Choosing N-representability conditions beyond P, Q and G: 5 electrons in 6 orbitals of the radical cation of Dewar benzene with its C1–C6 bond stretched to 2.30 Å

C₆H₆⁺, the radical cation of Dewar benzene (SMILES C1=CC2C=CC12, with its heavy atoms numbered from the left), with its C1–C6 bond stretched from 1.49 to 2.30 Å. Bond lengths in Å: C4–C5 1.38; C5–C6 1.40. We keep 5 electrons in 6 delocalized ROHF/6-31G orbitals of the doublet, named by their main parts, and freeze the other 36. Filled in the mean field: 1 = σ(C5–C6), 2 = π(C4–C5–C6). Half filled: 3 = p(C1). Empty: 4 = π*(C4–C5) − σ*(C1–C6–C5), 5 = π*(C4–C5) + σ*(C1–C6–C5), 6 = σ*(C5–C6).

H = Σ h_pq E_pq + ½ Σ (pq|rs)(E_pq E_rs − δ_qr E_ps), where E_pq = a_p†a_q + b_p†b_q, and a and b annihilate up and down electrons. Our bounds are for this finite model, defined by these rounded integrals, with h_pq = h_qp, (pq|rs) = (qp|rs) = (rs|pq) and all others zero. Repulsion integrals under 12 were replaced by their mean field. All energies are in millihartree.
h11 = −2897, h22 = −2117, h33 = −1492, h44 = −1676, h55 = −1759, h66 = −1750, h12 = 15, h13 = 14, h16 = −48, h23 = 41, h24 = 176, h25 = 111, h34 = −219, h35 = 156, h36 = −1, h45 = 105
(11|11) = 735, (11|22) = 442, (11|33) = 253, (11|44) = 370, (11|55) = 457, (11|66) = 661, (22|22) = 409, (22|33) = 234, (22|44) = 339, (22|55) = 412, (22|66) = 436, (33|33) = 426, (33|44) = 303, (33|55) = 246, (33|66) = 249, (44|44) = 383, (44|55) = 357, (44|66) = 364, (55|55) = 438, (55|66) = 465, (66|66) = 648
(12|12) = 40, (14|14) = 22, (15|15) = 19, (16|16) = 151, (23|23) = 23, (24|24) = 74, (25|25) = 96, (26|26) = 19, (34|34) = 82, (35|35) = 24, (45|45) = 97, (46|46) = 14, (56|56) = 30
(11|13) = −17, (11|23) = −15, (11|24) = −90, (11|25) = −44, (11|34) = 66, (11|35) = −56, (11|45) = −55, (22|16) = 35, (22|23) = 19, (22|25) = −42, (22|34) = 59, (22|35) = −22, (22|45) = 19, (33|12) = −15, (33|16) = −23, (33|23) = −29, (33|24) = −14, (33|25) = 20, (33|34) = −85, (33|35) = 19, (33|45) = −44, (44|16) = −39, (44|25) = 48, (44|34) = 38, (55|16) = 29, (55|23) = 13, (55|24) = −19, (55|25) = −40, (55|34) = 61, (55|35) = −29, (66|13) = −15, (66|24) = −81, (66|25) = −52, (66|34) = 65, (66|35) = −57, (66|45) = −52
(12|14) = −25, (12|56) = −31, (14|46) = −13, (14|56) = 20, (15|26) = −18, (16|23) = 28, (16|24) = 33, (16|25) = −78, (16|35) = 12, (16|45) = 61, (23|24) = 33, (23|34) = 14, (23|45) = 42, (24|35) = 35, (24|45) = 77, (25|34) = 17, (25|45) = −14, (34|35) = −20, (34|45) = 20, (35|45) = 31

How cheaply can we bound the energy E of the lowest doublet to within 3? The variational 2-RDM (two-electron reduced density matrix) lower bound, or bootstrap, is a semidefinite program. Its unknowns are the one- and two-body moments (expectation values), and it minimizes ⟨H⟩ under conditions that the true state meets. The moments that it finds, the minimizer, need not be those of any state. They can be taken real, and averaged over spin rotations. For an open shell, averaging over rotations makes the program smaller but the bound weaker. We start with the sum rules ⟨N⟩ = 5, ⟨E_pq N⟩ = 5⟨E_pq⟩ and ⟨S²⟩ = ¾, and with ⟨O†O⟩ ≥ 0 for every O that removes two electrons (the P condition), adds two (Q) or moves one (G). At each step we try further conditions, going on to larger ones, up to a limit, if none gains much. We shortlist them by their results, and from that list keep the cheapest that meets the target, or else the cheapest that gains at least half as much as the best.

For orbital 1, say, α1 = a1†a1, β1 = b1†b1, α1′ = 1 − α1, n1 = E11, m1 = 2 − n1, S1 is its spin, and z1, s1 and d1 project on zero, single and double occupation. A configuration lists the number of electrons in each orbital. The upper bound comes from a truncated configuration-interaction (CI) trial state, here CISD (up to two electrons moved from 221000), at −7783.29. Its main configurations, with their weights rounded down, are 221000 94.9%, 201200 1.0%, 201020 0.73%, 211100 0.68%, 111011 0.51%, 212000 0.50%. We build several such states with the help of full CI, which is affordable here, and pick one with a small error. Full CI also guides the search, by showing how much is left to gain. Numbers are computed in floating point unless they are called proved. Proved bounds are rounded outwards. Unproved energies and gains can be off by 1 in their last digit, as we round them so that they add up. Working uses the printed numbers, an expectation value given without working uses the unrounded moments, and a 0 may be a small number rounded.

Step 1. P, Q and G give −7793.21, which leaves a gap of 9.92. We show a few of the moments, rounded, in units of 10⁻⁴. We mostly pick ones that differ a lot from the trial state's, or that a test below depends on.
moment | meaning | trial state | minimizer
m2 | holes in π(C4–C5–C6) | 666 | 904
n4 | electrons in orbital 4 | 372 | 575
m1n5 | holes in σ(C5–C6) times electrons in orbital 5 | 56 | 179
m1n6 | holes in σ(C5–C6) times electrons in σ*(C5–C6) | 218 | 299
n4n5 | electrons in orbital 4 times electrons in orbital 5 | 46 | 295
E54² | a pair from orbital 4 to orbital 5 | 175 | 223
E51E62 | electrons from σ(C5–C6) to orbital 5 and from π(C4–C5–C6) to σ*(C5–C6) | −208 | 171
Against the trial state, the minimizer changes the terms of H that move no electrons by +15.8. Among the others, it saves most on moving two electrons from σ(C5–C6) and π(C4–C5–C6) to orbital 5 and σ*(C5–C6) (−5.2), then two electrons from π(C4–C5–C6) and p(C1) to orbitals 4 and 5 (−3.9), then a pair from π(C4–C5–C6) to orbital 5 (−2.2).

Erdahl's T1 condition is ⟨O†O + OO†⟩ ≥ 0 for any sum O of products of three annihilators. The three-body terms cancel. T2 is like T1, but for products of a creator followed by two annihilators. The negative eigenvalues of the whole T1 matrix, over spin orbitals, add up to −1383 in those units, with most weight on products of the orbitals 125 (10%), 234 (10%), 334 (9%) and 156 (9%). Those of T2 add up to −7939, led by 4†25 (5%), 2†24 (5%), 2†23 (5%) and 5†24 (4%).

To find the numbered tests, we scan thousands of simple inequalities at the minimizer, and pick a few that it breaks, favouring short ones with a large estimated gain. For contrast, we sometimes add one that it meets.

(1) An orbital that is empty or doubly occupied acts as a spin ½ (Anderson's pseudospin), which adding a pair flips. W = ¼[(n4 − 1)(n5 − 1) + (E45² + E54²)] is a product of the pseudospins of orbitals 4 and 5. It is ¼ or −¾ if neither is singly occupied, and otherwise 0. So W ≤ ¼(1 − s4).
⟨¼(1 − s4) − W⟩ = ⟨¼ n5 + ½ d4 − ¼ n4n5 − ½ E54²⟩ = ¼(358) + ½(149) − ¼(295) − ½(223) = −21.25, which is impossible. The trial state gives 17.2.

(2) X = α5 + α6 − α1′ takes integer values, so X(X − 1) ≥ 0.
⟨½X(X − 1)⟩ = ⟨α1′ − α1′α5 − α1′α6 + α5α6⟩ = 104 − 33 − 95 + 10 = −14, which is impossible. The trial state gives 1.1.

Braces limit O to some orbitals. Three sets in braces give the orbitals for each of O's three factors. Doublet or quartet limits O to that spin. We can ask that a few orbitals have a positive reduced density matrix, with only the electron numbers and spins that the other orbitals can complete. Its higher moments are new unknowns, shared with any other condition on those orbitals.
A condition's cost is its number of Lagrange multipliers: one for an equation or inequality, and r(r + 1)/2 for each spin block with r rows, which makes 2034 for P, Q and G. Its least eigenvalue is that of its matrix at the current minimizer, in the moments' units, with a row for each distinct product of operators. Its gain is the rise in the bound when we add it and solve again. A density matrix has a row for each allowed state. Higher moments are chosen to make the least eigenvalue as large as possible, even where kept conditions share them.
To search for good orbitals for a type of condition, we estimate the gains of many choices, solve with up to three of the most promising, and list the best. Other candidates may just take the orbitals of a numbered test. In all we solve with 11 conditions, and list 7.
condition | cost | least eigenvalue | gain
density matrix of {4,5} | 15 | −13 | 0.07
(2) for every choice of orbitals | 20 | – | 0.25
density matrix of {1,5,6} | 104 | −2.0 | 0.75
doublet T1 on {2,3,4,5} | 210 | −102 | 2.28
T1 on {2,3,4,5} | 220 | −102 | 2.28
T2 on {2,3,4}†{2,3}{3,5} | 276 | −164 | 0.89
doublet T2 on {2,4,5}†{2,3}{2,3,4} | 300 | −164 | 1.12
We keep doublet T1 on {2,3,4,5}, and the gap falls to 7.64.

Step 2.
moment | meaning | trial state | minimizer
n4 | electrons in orbital 4 | 372 | 518
s3 | p(C1) singly occupied | 9853 | 9731
z1 | σ(C5–C6) empty | 38 | 60
S3·S6 | spin correlation of p(C1) and σ*(C5–C6) | 1 | 33
E51E62 | electrons from σ(C5–C6) to orbital 5 and from π(C4–C5–C6) to σ*(C5–C6) | −208 | 133

The negative eigenvalues of T1 add up to −660, led by 126 (15%), 136 (12%), 156 (11%) and 125 (9%). Those of T2 add up to −4848, led by 4†25 (4%), 2†24 (4%), 2†23 (4%) and 5†24 (4%).

(3) X = β1′ + β3 + α6 − α1′ − β6 takes integer values, so X(X − 1) ≥ 0.
⟨½X(X − 1)⟩ = ⟨α1′ + β6 − α1′β1′ − α1′β3 + β1′β3 − α1′α6 + β1′α6 + α1′β6 − β1′β6 + β3α6 − β3β6 − α6β6⟩ = 100 + 98 − 60 − 49 + 29 − 95 + 55 + 55 − 95 + 32 − 55 − 52 = −37, which is impossible. The trial state gives 9.7. Mixing in 37/46.7 ≈ 79% of the trial state would repair it, so alone it can close at most that much of the gap.

(4) W = 2 S1·S6 + S1·S2 vanishes unless σ(C5–C6) has an unpaired electron. If only orbital 6 has one too, W ≥ −3/2, and if only 2 has, W ≥ −¾. If both have, W is ¾ in the quartet and −¾ ± ½√3 in the doublets. So, rounding down, W ≥ −(13/8) s1.
⟨(13/8) s1 + 2 S1·S6 + S1·S2⟩ = (13/8)(80) + 2(−60) + (−43) = −33, which is impossible. The trial state gives 5.4.

We solve with 15 conditions, and list 9.
condition | cost | least eigenvalue | gain
(4) alone | 1 | – | 0.11
(3) alone | 1 | – | 0.20
T2 on {3,4,5}†{1}{6} | 27 | −46 | 0.64
doublet T1 on {1}{3,6}{3,4,5} | 66 | −39 | 0.52
T1 on {1}{1,6}{2,3,4,5} | 88 | −41 | 1.20
density matrix of {2,3,4} | 104 | −3.3 | 0.79
density matrix of {1,2,6} | 104 | −1.4 | 0.54
T1 on {1,2,5,6} | 220 | −21 | 0.44
T1 on {2,3,4,5} | 220 | 0 | 0.00
The last addition has cut the gain of T1 on {2,3,4,5} from 2.28 to 0.00. We keep T2 on {3,4,5}†{1}{6}, and the gap falls to 7.00.

Step 3.
moment | meaning | trial state | minimizer
m2 | holes in π(C4–C5–C6) | 666 | 845
n4 | electrons in orbital 4 | 372 | 536
z1 | σ(C5–C6) empty | 38 | 59
S1·S5 | spin correlation of σ(C5–C6) and orbital 5 | 12 | 27
E51E62 | electrons from σ(C5–C6) to orbital 5 and from π(C4–C5–C6) to σ*(C5–C6) | −208 | 128

The negative eigenvalues of T1 add up to −710, led by 156 (12%), 125 (10%), 126 (9%) and 146 (9%). Those of T2 add up to −4752, led by 4†25 (3%), 5†24 (3%), 5†25 (3%) and 2†15 (3%).

(5) While σ(C5–C6) holds one electron, the other orbitals have spin 0 or 1, to make ½ in all. Then S1·S = ½(S² + S1² − (S − S1)²) is ¾ or −¼. So S1·S ≥ −¼ s1.
⟨S1·S⟩ = ⟨¾ s1 + S1·S2 + S1·S3 + S1·S4 + S1·S5 + S1·S6⟩ = ¾(74) + (−40) + 3 + 5 + 27 + (−59) = −8.5
⟨¼ s1 + S1·S⟩ = ¼(74) + (−8.5) = 10, so it holds. The trial state gives 18.3.

(6) This tests the amplitude for moving two electrons from σ(C5–C6) and orbital 5 to π(C4–C5–C6) and σ*(C5–C6) with the T2 operators u = b1†a1a6, v = b2†a1a5 and w = b5†a5a6, writing (u,v) for ⟨u†v + vu†⟩.
(u,u) = ⟨α1β1′α6 + α1′β1α6′⟩ = ⟨α1′ − α1′β1′ − α1′α6 + β1′α6⟩ = 96 − 59 − 92 + 53 = −2, which is already impossible
(v,v) = ⟨α1β2′α5 + α1′β2α5′⟩ = ⟨α1′ − α1′β2′ − α1′α5 + β2′α5⟩ = 96 − 58 − 28 + 138 = 148
(w,w) = ⟨α5β5′α6 + α5′β5α6′⟩ = ⟨β5 − α5β5 + α5α6 − β5α6⟩ = 165 − 103 + 18 − 44 = 36
(u,v) = ⟨−a6†b2†b1a5⟩ = −40
(u,w) = ⟨−a1†b5†b1a5⟩ = 18
(v,w) = ⟨a6†b2†b5a1⟩ = −36
For O = 5u + v − w, (O,O) = 25(−2) + 148 + 36 + 10(−40) − 10(18) − 2(−36) = −374, which is impossible. The trial state gives 61.

(7) The spin of orbital 5 can couple to σ(C5–C6) only while that holds one electron, and S1·S5 is −¾ in a singlet and ¼ in a triplet. So S1·S5 ≤ ¼ s1.
⟨¼ s1 − S1·S5⟩ = ¼(74) − 27 = −8.5, which is impossible. The trial state gives 6.9. So alone it can close at most 8.5/15.4 ≈ 55% of the gap.

We solve with 31 conditions, and list 12. From a long list like this one we also drop some at random, but never the best of all.
condition | cost | least eigenvalue | gain
(6) alone | 1 | – | 0.18
(7) alone | 1 | – | 0.05
density matrix of {1,5} | 15 | −4.4 | 0.05
T1 on {1,4,6} | 37 | −11 | 0.08
doublet T1 on {1}{4,5,6}{4,5,6} | 45 | −24 | 0.27
T1 on {1,6}{1,6}{2,3,5} | 84 | −18 | 0.31
T1 on {1,6}{1,2,6}{2,3,4,5,6} | 583 | −30 | 1.01
T2 on {2,3,4}†{3,5}{2,3,4} | 681 | −36 | 0.37
density matrix of {2,3,4,5} | 846 | −1.8 | 2.11
T1 on {1,2,4,5,6} | 875 | −29 | 1.05
doublet T2 on {2,3,4,5}†{2,3,4}{2,3,4,5} | 1830 | −56 | 1.08
T2 on {2,3,4,5}†{2,3,4}{2,4,5} | 1896 | −54 | 0.96
We keep the density matrix of {2,3,4,5}, and the gap falls to 4.89.

Step 4.
moment | meaning | trial state | minimizer
m2 | holes in π(C4–C5–C6) | 666 | 820
n4 | electrons in orbital 4 | 372 | 502
z1 | σ(C5–C6) empty | 38 | 55
n5n6 | electrons in orbital 5 times electrons in σ*(C5–C6) | 52 | 126
E51E62 | electrons from σ(C5–C6) to orbital 5 and from π(C4–C5–C6) to σ*(C5–C6) | −208 | 116
Against the trial state, the minimizer changes the terms of H that move no electrons by +10.6. Among the others, it saves most on moving two electrons from σ(C5–C6) and π(C4–C5–C6) to orbital 5 and σ*(C5–C6) (−2.8), then a pair from σ(C5–C6) to σ*(C5–C6) (−1.8), then two electrons from π(C4–C5–C6) and p(C1) to orbitals 4 and 5 (−1.6).

The negative eigenvalues of T1 add up to −452, led by 126 (11%), 156 (10%), 146 (9%) and 125 (7%). Those of T2 add up to −2479, led by 2†16 (5%), 1†16 (4%), 6†16 (4%) and 5†16 (4%).

(8) This tests the amplitude for moving a pair from orbital 5 to σ*(C5–C6) with the T2 operators u = a5†a1a6, v = b5†a1b6 and w = b6†a1b5.
(u,u) = ⟨α1α5′α6 + α1′α5α6′⟩ = ⟨α6 + α1′α5 − α1′α6 − α5α6⟩ = 92 + 26 − 89 − 21 = 8
(v,v) = ⟨α1β5′β6 + α1′β5β6′⟩ = ⟨β6 + α1′β5 − α1′β6 − β5β6⟩ = 92 + 39 − 52 − 21 = 58
(w,w) = ⟨α1β5β6′ + α1′β5′β6⟩ = ⟨β5 − α1′β5 + α1′β6 − β5β6⟩ = 154 − 39 + 52 − 21 = 146
(u,v) = ⟨a5†b6†b5a6⟩ = 20
(u,w) = ⟨a6†b6†b5a5⟩ = 34
(v,w) = 0
For O = 6u − 2v − w, (O,O) = 36(8) + 4(58) + 146 − 24(20) − 12(34) + 4(0) = −222, which is impossible. The trial state gives 99.

(9) W = S1·S6 − S1·S5 vanishes unless σ(C5–C6) has an unpaired electron. If only orbital 6 has one too, W ≥ −¾, and if only 5 has, W ≥ −¼. If both have, W is 0 in the quartet and ±½√3 in the doublets. So, rounding down, W ≥ −⅞ s1.
⟨⅞ s1 + S1·S6 − S1·S5⟩ = ⅞(74) + (−56) − 19 = −10.25, which is impossible. The trial state gives 4.9. So alone it can close at most 10.25/15.15 ≈ 68% of the gap.

We solve with 16 conditions, and list 8.
condition | cost | least eigenvalue | gain
(9) alone | 1 | – | 0.05
(8) with any coefficients | 6 | −6.4 | 0.16
density matrix of {1,2,6} | 104 | −0.91 | 0.64
density matrix of {1,5,6} | 104 | −0.96 | 0.39
T2 on {1,2,3,5,6}†{1}{1,5,6} | 380 | −14 | 0.57
doublet T1 on {1,2,4,5,6} | 820 | −23 | 0.94
T1 on {1,2,4,5,6} | 875 | −23 | 0.99
doublet T2 on {2,4,5,6}†{1,4,6}{1,4,5,6} | 1830 | −17 | 0.71
We keep the density matrix of {1,2,6}, and the gap falls to 4.25.

Step 5. The unit is now 10⁻⁵.
moment | meaning | trial state | minimizer
d6 | σ*(C5–C6) doubly occupied | 369 | 498
m2 | holes in π(C4–C5–C6) | 6660 | 8025
n4 | electrons in orbital 4 | 3719 | 4921
E61² | a pair from σ(C5–C6) to σ*(C5–C6) | −11701 | −13025
E21E65 | electrons from σ(C5–C6) to π(C4–C5–C6) and from orbital 5 to σ*(C5–C6) | 1604 | 2123

The negative eigenvalues of T1 add up to −4201, led by 126 (14%), 156 (10%), 136 (9%) and 146 (8%). Those of T2 add up to −21942, led by 6†16 (4%), 2†16 (4%), 3†16 (3%) and 4†16 (3%).

(10) This tests the amplitude for moving two electrons from σ(C5–C6) and orbital 5 to π(C4–C5–C6) and σ*(C5–C6) with the T2 operators u = b6†a1a6 and v = b5†a2a6.
(u,u) = ⟨α1α6β6′ + α1′α6′β6⟩ = ⟨α6 − α1′α6 + α1′β6 − α6β6⟩ = 918 − 885 + 516 − 498 = 51
(v,v) = ⟨α2β5′α6 + α2′β5α6′⟩ = ⟨α6 + α2′β5 − α2′α6 − β5α6⟩ = 918 + 1121 − 300 − 355 = 1384
(u,v) = ⟨−a2†b6†b5a1⟩ = −376
For O = 4u + v, (O,O) = 16(51) + 1384 + 8(−376) = −808, which is impossible. The trial state gives 244.

(11) W = 8 S1·S6 + 5 S5·S6 vanishes unless σ*(C5–C6) has an unpaired electron. If only orbital 1 has one too, W ≥ −6, and if only 5 has, W ≥ −15/4. If both have, W is 13/4 in the quartet and −27/4 or ¼ in the doublets. So W ≥ −(27/4) s6.
⟨(27/4) s6 + 8 S1·S6 + 5 S5·S6⟩ = (27/4)(840) + 8(−553) + 5(−322) = −364, which is impossible. The trial state gives 184. So alone it can close at most 364/548 ≈ 66% of the gap.

We solve with 14 conditions, and list 8.
condition | cost | least eigenvalue | gain
(11) alone | 1 | – | 0.02
T2 on {5,6}†{6}{1,2} | 46 | −55 | 0.10
density matrix of {1,5,6} | 104 | −4.5 | 0.07
density matrix of {1,2,5,6} | 846 | −4.3 | 0.74
T1 on {1,2,4,5,6} | 875 | −205 | 0.65
doublet T2 on {1,2,3,4,5,6}†{6}{1,3,5,6} | 903 | −158 | 0.39
T1 on {1,5}{1,2,4,6}{1,2,3,4,6} | 1082 | −228 | 0.64
doublet T1 on {1,4,6}{2,4,5,6}{1,2,3,5,6} | 1711 | −282 | 1.08
We keep the density matrix of {1,2,5,6}, and the gap falls to 3.51.

Step 6. The unit is now 10⁻⁴.
moment | meaning | trial state | minimizer
m2 | holes in π(C4–C5–C6) | 666 | 790
m1n4 | holes in σ(C5–C6) times electrons in orbital 4 | 16 | 142
n4n6 | electrons in orbital 4 times electrons in σ*(C5–C6) | 12 | 135
E61² | a pair from σ(C5–C6) to σ*(C5–C6) | −1170 | −1287
E51E62 | electrons from σ(C5–C6) to orbital 5 and from π(C4–C5–C6) to σ*(C5–C6) | −208 | −87

The negative eigenvalues of T1 add up to −350, led by 126 (8%), 124 (8%), 136 (8%) and 146 (7%). Those of T2 add up to −1808, led by 2†14 (5%), 4†26 (4%), 6†16 (4%) and 4†16 (3%).

We solve with 14 conditions, and list 6.
condition | cost | least eigenvalue | gain
T1 on {1,6}{1,2,4,5}{2,4,5,6} | 573 | −17 | 0.26
T1 on {1,2,4,5,6} | 875 | −19 | 0.28
doublet T1 on {1,4,6}{2,4,5,6}{1,2,3,5,6} | 1711 | −30 | 0.59
doublet T1 on {1,3,6}{1,2,4,5}{2,3,4,5,6} | 1830 | −30 | 0.60
doublet T2 on {1,2,3,4,5}†{1,6}{1,2,3,6} | 1830 | −20 | 0.20
T2 on {1,2,3,4,5}†{1,6}{2,3,6} | 1865 | −18 | 0.19
We keep doublet T1 on {1,4,6}{2,4,5,6}{1,2,3,5,6}, and the gap falls to 2.92.

T2′ extends T2 by letting each of its two squares add its own single annihilators, on any of the same orbitals, to O.
These six additions cost 3744, and meet the target. Leaving out each addition in turn would lose 0.00, 0.00, 1.65, 0.00, 0.25 and 0.59. So doublet T1 on {2,3,4,5}, the costliest that the target can spare, could now be dropped, which would save 210 and leave a gap of 2.92. For comparison, P, Q and G would leave 4.81 with all of T1 at a cost of 2695, or 2.12 with all of T2′ at a cost of 30201.

For the member of the multiplet with Sz = S, which S₊ annihilates, instead of the average over rotations, P, Q and G alone would cost 5772 and leave an energy gap of 5.27.

For the conditions that we kept, the Lagrange multipliers write H as a constant plus terms with nonnegative expectation values (a sum-of-squares certificate, too long to print). Rounding them and the trial state, checking in exact arithmetic and rounding the result outwards proves −7786.21 ≤ E ≤ −7783.28.
Evaluating the certificate in the trial state shows where the remaining gap is, rounded so as to add up: 0.18 in P, 0.06 in Q, 1.57 in G, 0.63 in the density matrix of {2,3,4,5}, 0.12 in the density matrix of {1,2,5,6} and 0.36 in doublet T1 on {1,4,6}{2,4,5,6}{1,2,3,5,6}. The other conditions have under 0.01 each. Full CI gives −7785.07, so 1.78 of the gap is the trial state's own error.